A sum of squares for spinless fermions on a graph of six sites and seven bonds

The c are fermion operators, and n = c†c. There are N particles. Enclose the lowest eigenvalue E₀ of
  (a) H = −2n₁n₂ − 2n₁n₃ − 2n₂n₃ − 2n₃n₄ − 2n₄n₅ − 2n₄n₆ − 2n₅n₆ − (c†₁c₂ + c†₁c₃ + c†₂c₃ + c†₃c₄ + c†₄c₅ + c†₄c₆ + c†₅c₆ + h.c.); N = 3
  (b) H = n₁n₂ + 4n₁n₃ + 4n₂n₃ + 4n₃n₄ + 4n₄n₅ + 4n₄n₆ + n₅n₆ + (2c†₁c₂ − c†₁c₃ − c†₂c₃ + 2c†₃c₄ − c†₄c₅ − c†₄c₆ + 2c†₅c₆ + h.c.); N = 2

Bounds are rounded outwards (lower ones down, upper ones up). Unless stated otherwise, percentages come from the rounded numbers as printed.

(a) The aim is to write the energy as a constant plus squares A†A, whose means cannot be negative. H is unchanged by complex conjugation and the site permutations (1 5 2 6)(3 4) and (1 2). Average the ground state over the group that these generate, and write ≃ between operators that then have equal means. Then H ≃ −4c†₁c₂ − 8c†₁c₃ − 2c†₃c₄ − 4n₁n₂ − 8n₁n₃ − 2n₃n₄. Take
  A₁ = c₁ − c₂ + n₁c₂ − n₂c₁
    A₁†A₁ = n₁ + n₂ − 2n₁n₂ − (c†₁c₂ + h.c.) ≃ 2n₁ − 2c†₁c₂ − 2n₁n₂
  A₂ = n₃c†₄ + n₄c†₃
    A₂†A₂ = n₃ + n₄ − 2n₃n₄ − (c†₃c₄ + h.c.) ≃ 2n₃ − 2c†₃c₄ − 2n₃n₄
  A₃ = 5n₄ − 7c†₄c₆ − 4n₄n₆
    A₃†A₃ = 25n₄ + 49n₆ − 73n₄n₆ − (35c†₄c₆ + h.c.) ≃ 49n₁ + 25n₃ − 70c†₁c₃ − 73n₁n₃
  (Σn − 3) ≃ −3 + 4n₁ + 2n₃, whose mean is 0
Let W = 72A₁†A₁ + 36A₂†A₂ + 4A₃†A₃ − 85(Σn − 3), and compare it with the energy term by term:
operator | coefficient in W | in 36H
c†₁c₂ | 72·(−2) = −144 | −144
c†₁c₃ | 4·(−70) = −280 | −288
c†₃c₄ | 36·(−2) = −72 | −72
n₁n₂ | 72·(−2) = −144 | −144
n₁n₃ | 4·(−73) = −292 | −288
n₃n₄ | 36·(−2) = −72 | −72
n₁ | 72·2 + 4·49 − 85·4 = 0 | 0
n₃ | 36·2 + 4·25 − 85·2 = 2 | 0
1 | −85·(−3) = 255 | 0
So 36H ≃ W − 255 − 2n₃ − 8c†₁c₃ + 4n₁n₃. As ⟨W⟩ ≥ 0 and products of n's have means in [0, 1] and the other terms in [−½, ½], E₀ ≥ (−255 − 2 − 4)/36 = −29/4 = −7.25.

For an upper bound, take the state (unnormalized; a ket lists its sites' occupations, and its own creation operators stand in the order of those sites):
  3|101100⟩ + 2|101010⟩ + 2|101001⟩ + 2|100110⟩ + 2|100101⟩ + 3|011100⟩ + 2|011010⟩ + 2|011001⟩ + 2|010110⟩ + 2|010101⟩ + 3|001110⟩ + 3|001101⟩ on sites 1, 2, 3, 4, 5 and 6, with ⟨c†₁c₂⟩ = ⟨c†₅c₆⟩ = 25/68, ⟨c†₁c₃⟩ = ⟨c†₂c₃⟩ = ⟨c†₄c₅⟩ = ⟨c†₄c₆⟩ = 3/17, ⟨c†₃c₄⟩ = 4/17, ⟨n₁n₂⟩ = ⟨n₅n₆⟩ = 0, ⟨n₁n₃⟩ = ⟨n₂n₃⟩ = ⟨n₄n₅⟩ = ⟨n₄n₆⟩ = 1/4, ⟨n₃n₄⟩ = 9/17
This gives −4·(25/68) − 8·(3/17) − 2·(4/17) = −57/17 from the hopping and −8·(1/4) − 2·(9/17) = −52/17 from the interaction. So ⟨H⟩ = −109/17 ≤ −6.4117.

Hence −7.25 ≤ E₀ ≤ −6.4117, a gap of 25% of the energy that the trial state gains by hopping (3.353). Numerically (uncertified) E₀ ≈ −6.4142, so the lower bound has over 99% of the slack. Of the unrounded lower bound's slack in the ground state, in shares rounded to add up, the squares in turn hold 0%, 0%, 86%, and the leftover terms 14%.

(b) Average as before. Then H ≃ 8c†₁c₂ − 8c†₁c₃ + 4c†₃c₄ + 2n₁n₂ + 16n₁n₃ + 4n₃n₄. Take
  A₁ = 2c₁ + 2c₂ − c₃ − n₁c₃ − 2n₂c₁ + n₂c₃
    A₁†A₁ = 4n₁ + 4n₂ + n₃ − 4n₁n₂ + 3n₁n₃ − n₂n₃ − 2n₁n₂n₃ + (4c†₁c₂ − 2c†₁c₃ − 2c†₂c₃ − 2n₁c†₂c₃ + 2n₂c†₁c₃ + h.c.) ≃ 8n₁ + n₃ + 8c†₁c₂ − 8c†₁c₃ − 4n₁n₂ + 2n₁n₃ − 2n₁n₂n₃
  A₂ = 1 − 2n₄ − n₅ − n₆ + c†₃c₄ − c†₄c₃ (a G condition, as squares of one-body operators are called)
    A₂†A₂ = 1 + n₃ + n₄ − n₅ − n₆ − 2n₃n₄ + 4n₄n₅ + 4n₄n₆ + 2n₅n₆ + (2c†₃c₄ + h.c.) ≃ 1 − 2n₁ + 2n₃ + 4c†₃c₄ + 2n₁n₂ + 8n₁n₃ − 2n₃n₄
  (Σn − 2) ≃ −2 + 4n₁ + 2n₃, whose mean is 0
Let W = 2A₁†A₁ + 2A₂†A₂ − 3(Σn − 2):
operator | in W | in 2H
c†₁c₂ | 2·8 = 16 | 16
c†₁c₃ | 2·(−8) = −16 | −16
c†₃c₄ | 2·4 = 8 | 8
n₁n₂ | 2·(−4) + 2·2 = −4 | 4
n₁n₃ | 2·2 + 2·8 = 20 | 32
n₃n₄ | 2·(−2) = −4 | 8
n₁ | 2·8 + 2·(−2) − 3·4 = 0 | 0
n₁n₂n₃ | 2·(−2) = −4 | 0
n₃ | 2 + 2·2 − 3·2 = 0 | 0
1 | 2 − 3·(−2) = 8 | 0
So 2H ≃ W − 8 + 8n₁n₂ + 12n₁n₃ + 12n₃n₄ + 4n₁n₂n₃. Thus E₀ ≥ −4.

For an upper bound, take the state:
  |100010⟩ − |100001⟩ − |010010⟩ + |010001⟩ on sites 1, 2, 3, 4, 5 and 6, with ⟨c†₁c₂⟩ = ⟨c†₅c₆⟩ = −1/2, ⟨c†₁c₃⟩ = ⟨c†₂c₃⟩ = ⟨c†₃c₄⟩ = ⟨c†₄c₅⟩ = ⟨c†₄c₆⟩ = ⟨n₁n₂⟩ = ⟨n₁n₃⟩ = ⟨n₂n₃⟩ = ⟨n₃n₄⟩ = ⟨n₄n₅⟩ = ⟨n₄n₆⟩ = ⟨n₅n₆⟩ = 0
This gives 8·(−1/2) = −4 from the hopping and 0 from the interaction. So ⟨H⟩ = −4. The bounds meet, so E₀ = −4.